From DQG towards DQG+T1+T2, one inequality at a time: HBeBH₂, (4e, 7o)

The model geometry is planar C2v, with these bond lengths in Å: Be–B 1.89; Be–H1 1.35; B–H2, B–H3 1.21. Angles: B–Be–H1 180°, H2–B–Be 123°. H is the Coulomb Hamiltonian of 4 electrons in the 7 natural orbitals of a ¹A₁ CASSCF/def2-SVP solution, with 4 inner orbitals (3 a₁, 1 b₂) kept full. This finite model is defined by its integrals in double precision, and its lower bounds say nothing about the continuum.

Orbitals (C2v labels; main atomic weights; outer means beyond the valence shells):
1 (a₁): σ(Be–H1); H1 1s 67%, Be 2s 27%
2 (a₁): σ(Be–B); B 2p 44%, B 2s 27%
3 (b₁): π(Be–B); B 2p 63%, Be 2p 24%, non-valence 13%
4 (a₁): σ*(Be–B, Be–H1); Be 2s 54%, H1 1s 24%
5 (a₁): σ*(Be–B, Be–H1); Be 2p 77%, non-valence 10%
6 (b₂), 7 (b₁): partly outer H1 p

The determinant Φ with occupations |2200000⟩ lies at −40.9648 hartree. E is H's lowest singlet eigenvalue, in millihartree (mEh) from there, and −E will be called the correlation energy. Starting from the DQG lower bound, how much does each short violated inequality of type T1 or T2 buy?

Energy bounds are rounded outwards (lower ones down, upper ones up). The gaps and percentages that follow come from the printed numbers.

⟨H⟩ is linear in the one- and two-electron density matrices (the moments), so its minimum under conditions that every state obeys is a lower bound, here certified in interval arithmetic. The minimizing moments are called the optimum. With annihilators a, occupations n = a†a and their total N, ⟨B†B⟩ ≥ 0 for any linear combination B of monomials aa (D), a†a† (Q) or a†a (G). For aaa (T1) or a†aa (T2), the three-electron terms cancel in ⟨B†B + BB†⟩ ≥ 0. The moments are spin-invariant, and obey the sum rules ⟨X(N − 4)⟩ = ⟨XS_z⟩ = 0 for X = 1 or a†a.

Full CI (70 ¹A₁ functions) gives a state Ψ with the leading weights |2200000⟩ 0.967, |2020000⟩ 0.012, |0202000⟩ 0.0049, |2001100⟩ 0.0030, |2002000⟩ 0.0024, |0201100⟩ 0.0024 and occupations 1.974, 1.960, 0.026, 0.021, 0.010, 0.005, 0.004. Ψ proves E ≤ −40.4893 and is numerically exact, so a lower bound's gap to that is its own slack. DQG gives E ≥ −41.030, a gap of 1.3% of the correlation energy, and DQG+T1+T2 gives E ≥ −40.4936 (0.011%, in 1.0 s). Each step below finds a few monomials that expose a violation in the last optimum, imposes the condition on all their combinations (a small block of its matrix), and minimizes again. Progress is given as a share of the way from DQG to DQG+T1+T2. Moments are uncertified, and those of the DQG optimum include the occupations 1.973, 1.960, 0.027, 0.022, 0.010, 0.005, 0.004.

Step 1. The optimum violates T2 on orbitals 4, 5 [σ*(Be–B, Be–H1)]. For B = a†₄↓a₅↑a₄↑ (braces are anticommutators), {B†, B} = n₄↑(1−n₄↓)n₅↑ + (1−n₄↑)n₄↓(1−n₅↑) = n₄↓ − n₄↑n₄↓ + n₄↑n₅↑ − n₄↓n₅↑ has the rounded mean 0.0000 in Ψ, but −0.0002 in that optimum. Then E ≥ −41.010, up by 0.020, and 3.7% of the way.

Step 2. The optimum violates T2 on orbitals 1 [σ(Be–H1)], 2 [σ(Be–B)] and 4 [σ*(Be–B, Be–H1)]. Take B₁ = a†₁↓a₄↑a₁↑ and B₂ = a†₁↓a₂↑a₁↑.
rounded mean of | Ψ | after step 1
{B₁†, B₁} = n₁↑(1−n₁↓)n₄↑ + (1−n₁↑)n₁↓(1−n₄↑) = n₁↓ − n₁↑n₁↓ + n₁↑n₄↑ − n₁↓n₄↑ | 0.00065 | 0.00078
{B₂†, B₂} = n₁↑(1−n₁↓)n₂↑ + (1−n₁↑)n₁↓(1−n₂↑) | 0.00009 | −0.00004
{B₁†, B₂} = [n₁↑(1−n₁↓) − (1−n₁↑)n₁↓]a†₄↑a₂↑ = (n₁↑ − n₁↓)a†₄↑a₂↑ | −0.00003 | −0.00039
The last column's −0.00004 for B₂ is already impossible, and the cross term makes it worse. For B = B₁ + 2B₂, ⟨B†B + BB†⟩ = 0.00078 − 4×0.00004 − 4×0.00039 = −0.00094, against 0.00089 in Ψ. Then E ≥ −41.002, up by 0.008, and 5.2% of the way.

Step 3. The optimum violates T2 on orbitals 1 [σ(Be–H1)], 2 [σ(Be–B)], 3 [π(Be–B)] and 7 [partly outer H1 p]. Take B₁ = a†₂↓a₇↑a₃↑, B₂ = a†₃↓a₇↑a₂↑ and B₃ = a†₃↓a₃↑a₁↑.
rounded mean of | Ψ | after step 2
{B₁†, B₁} = (1−n₂↓)n₃↑n₇↑ + n₂↓(1−n₃↑)(1−n₇↑) = n₂↓ − n₂↓n₃↑ − n₂↓n₇↑ + n₃↑n₇↑ | 0.97769 | 0.97881
{B₂†, B₂} = n₂↑(1−n₃↓)n₇↑ + (1−n₂↑)n₃↓(1−n₇↑) | 0.01382 | 0.01278
{B₃†, B₃} = n₁↑n₃↑(1−n₃↓) + (1−n₁↑)(1−n₃↑)n₃↓ | 0.00034 | 0.00027
{B₁†, B₂} = −[n₇↑ + (1−n₇↑)]a†₃↑a†₃↓a₂↓a₂↑ = −a†₃↑a†₃↓a₂↓a₂↑ | 0.10839 | 0.10686
{B₁†, B₃} = −[n₃↑ + (1−n₃↑)]a†₃↓a†₇↑a₂↓a₁↑ = −a†₃↓a†₇↑a₂↓a₁↑ | 0.00367 | 0.00699
{B₂†, B₃} = [(1−n₃↓) + n₃↓]a†₂↑a†₇↑a₃↑a₁↑ = a†₂↑a†₇↑a₃↑a₁↑ | 0.00085 | 0.00155
For B = B₁ − 9B₂ + 15B₃, the last column gives ⟨B†B + BB†⟩ = 0.97881 + 81×0.01278 + 225×0.00027 − 18×0.10686 + 30×0.00699 − 270×0.00155 = −0.05754, against 0.10319 in Ψ. Then E ≥ −40.994, up by 0.008, and 6.7% of the way.

Step 4. The optimum violates T2 on orbitals 1 [σ(Be–H1)], 2 [σ(Be–B)] and 5 [σ*(Be–B, Be–H1)]. Take B₁ = a†₅↓a₅↑a₂↑ and B₂ = a†₂↓a₂↑a₁↑.
rounded mean of | Ψ | after step 3
{B₁†, B₁} = n₂↑n₅↑(1−n₅↓) + (1−n₂↑)(1−n₅↑)n₅↓ = n₅↓ + n₂↑n₅↑ − n₂↑n₅↓ − n₅↑n₅↓ | 0.00282 | 0.00231
{B₂†, B₂} = n₁↑n₂↑(1−n₂↓) + (1−n₁↑)(1−n₂↑)n₂↓ | 0.00009 | 0.00004
{B₁†, B₂} = −[n₂↑ + (1−n₂↑)]a†₂↓a†₅↑a₅↓a₁↑ = −a†₂↓a†₅↑a₅↓a₁↑ | 0.00032 | 0.00063
In the last column the cross term's size exceeds the Cauchy–Schwarz limit √(0.00231×0.00004) = 0.00030. For B = B₁ − 3B₂, ⟨B†B + BB†⟩ = 0.00231 + 9×0.00004 − 6×0.00063 = −0.00111, against 0.00171 in Ψ. Then E ≥ −40.991, up by 0.003, and 7.3% of the way.

Step 5. The optimum violates T2 on orbitals 4, 5 [σ*(Be–B, Be–H1)] and 6 [partly outer H1 p]. Take B₁ = a†₄↓a₆↓a₅↑, B₂ = a†₄↓a₆↓a₄↑ and B₃ = a†₆↑a₅↑a₄↑.
rounded mean of | Ψ | after step 4
{B₁†, B₁} = (1−n₄↓)n₅↑n₆↓ + n₄↓(1−n₅↑)(1−n₆↓) = n₄↓ − n₄↓n₅↑ − n₄↓n₆↓ + n₅↑n₆↓ | 0.00769 | 0.00829
{B₂†, B₂} = n₄↑(1−n₄↓)n₆↓ + (1−n₄↑)n₄↓(1−n₆↓) | 0.00293 | 0.00250
{B₃†, B₃} = n₄↑n₅↑(1−n₆↑) + (1−n₄↑)(1−n₅↑)n₆↑ | 0.00234 | 0.00198
{B₁†, B₂} = [(1−n₄↓)n₆↓ − n₄↓(1−n₆↓)]a†₅↑a₄↑ = −(n₄↓ − n₆↓)a†₅↑a₄↑ | 0.00082 | 0.00093
{B₁†, B₃} = −[n₅↑ + (1−n₅↑)]a†₆↑a†₆↓a₄↓a₄↑ = −a†₆↑a†₆↓a₄↓a₄↑ | −0.00357 | −0.00370
{B₂†, B₃} = −[n₄↑ + (1−n₄↑)]a†₆↑a†₆↓a₅↑a₄↓ = −a†₆↑a†₆↓a₅↑a₄↓ | −0.00167 | −0.00157
For B = B₁ + B₂ + 3B₃, the last column gives ⟨B†B + BB†⟩ = 0.00829 + 0.00250 + 9×0.00198 + 2×0.00093 − 6×0.00370 − 6×0.00157 = −0.00115, against 0.00188 in Ψ. Then E ≥ −40.989, up by 0.002, and 7.6% of the way.

Step 6. The optimum violates T2 on orbitals 3 [π(Be–B)] and 6, 7 [partly outer H1 p]. Take B₁ = a†₇↓a₆↓a₃↑ and B₂ = a†₆↑a₇↑a₃↑.
rounded mean of | Ψ | after step 5
{B₁†, B₁} = n₃↑n₆↓(1−n₇↓) + (1−n₃↑)(1−n₆↓)n₇↓ = n₇↓ + n₃↑n₆↓ − n₃↑n₇↓ − n₆↓n₇↓ | 0.00167 | 0.00268
{B₂†, B₂} = n₃↑(1−n₆↑)n₇↑ + (1−n₃↑)n₆↑(1−n₇↑) | 0.00231 | 0.00137
{B₁†, B₂} = [n₃↑ + (1−n₃↑)]a†₆↑a†₆↓a₇↓a₇↑ = a†₆↑a†₆↓a₇↓a₇↑ | 0.00194 | 0.00201
In the last column the cross term's size exceeds the Cauchy–Schwarz limit √(0.00268×0.00137) = 0.00192. For B = 2B₁ − 3B₂, ⟨B†B + BB†⟩ = 4×0.00268 + 9×0.00137 − 12×0.00201 = −0.00107, against 0.00419 in Ψ. Then E ≥ −40.987, up by 0.002, and 8.0% of the way.

Step 7. The optimum violates T2 on orbitals 3 [π(Be–B)] and 6, 7 [partly outer H1 p]. Take B₁ = a†₇↓a₆↓a₃↑, B₂ = a†₆↑a₇↑a₃↑ and B₃ = a†₇↓a₇↑a₆↓.
rounded mean of | Ψ | after step 6
{B₁†, B₁} = n₃↑n₆↓(1−n₇↓) + (1−n₃↑)(1−n₆↓)n₇↓ = n₇↓ + n₃↑n₆↓ − n₃↑n₇↓ − n₆↓n₇↓ | 0.00167 | 0.00241
{B₂†, B₂} = n₃↑(1−n₆↑)n₇↑ + (1−n₃↑)n₆↑(1−n₇↑) | 0.00231 | 0.00166
{B₃†, B₃} = n₆↓n₇↑(1−n₇↓) + (1−n₆↓)(1−n₇↑)n₇↓ | 0.00034 | 0.00034
{B₁†, B₂} = [n₃↑ + (1−n₃↑)]a†₆↑a†₆↓a₇↓a₇↑ = a†₆↑a†₆↓a₇↓a₇↑ | 0.00194 | 0.00200
{B₁†, B₃} = −[n₆↓(1−n₇↓) − (1−n₆↓)n₇↓]a†₃↑a₇↑ = −(n₆↓ − n₇↓)a†₃↑a₇↑ | 0.00059 | 0.00056
{B₂†, B₃} = [n₇↑ + (1−n₇↑)]a†₃↑a†₇↓a₆↓a₆↑ = a†₃↑a†₇↓a₆↓a₆↑ | 0.00071 | 0.00068
For B = 2B₁ − 3B₂ + 2B₃, the last column gives ⟨B†B + BB†⟩ = 4×0.00241 + 9×0.00166 + 4×0.00034 − 12×0.00200 + 8×0.00056 − 12×0.00068 = −0.00174, against 0.00175 in Ψ. Then E ≥ −40.980, up by 0.007, and 9.3% of the way.

Step 8. The optimum violates T2 on orbitals 1 [σ(Be–H1)], 2 [σ(Be–B)] and 4, 5 [σ*(Be–B, Be–H1)]. Take B₁ = a†₄↓a₂↑a₁↑ and B₂ = a†₄↓a₅↑a₄↑.
rounded mean of | Ψ | after step 7
{B₁†, B₁} = n₁↑n₂↑(1−n₄↓) + (1−n₁↑)(1−n₂↑)n₄↓ = n₄↓ + n₁↑n₂↑ − n₁↑n₄↓ − n₂↑n₄↓ | 0.96758 | 0.97376
{B₂†, B₂} = n₄↑(1−n₄↓)n₅↑ + (1−n₄↑)n₄↓(1−n₅↑) | 0.00004 | 0.00000
{B₁†, B₂} = [(1−n₄↓) + n₄↓]a†₁↑a†₂↑a₅↑a₄↑ = a†₁↑a†₂↑a₅↑a₄↑ | 0.00430 | 0.00755
In the last column B₂ has a mean square of about zero, which by Cauchy–Schwarz leaves no room for such a cross term. For B = B₁ − 80B₂, ⟨B†B + BB†⟩ = 0.97376 + 6400×0.00000 − 160×0.00755 = −0.23424, against 0.53558 in Ψ. Then E ≥ −40.971, up by 0.009, and 11% of the way.

Some later steps, taken in the same way:
step | type | the block's lowest eigenvalue | E ≥ | of the way | gap over −E
10 | T2 | −0.00011 | −40.949 | 15% | 1.1%
15 | T2 | −0.00012 | −40.924 | 20% | 1.1%
20 | T2 | −0.000015 | −40.912 | 22% | 1.0%
30 | T2 | −0.000016 | −40.892 | 26% | 0.99%
37 | T2 | −0.000002 | −40.889 | 26% | 0.99%

At step 10, withdrawing the block of step 1, 2, 3, 4, 5, 6, 7 or 8 would cost under 0.001, under 0.001, 0.018, under 0.001, 0.003, under 0.001, 0.006 or 0.008 mEh. After step 37 the search finds nothing more to add. After step 37, the whole matrices still have an eigenvalue of −0.00059 in T1 and −0.0019 in T2.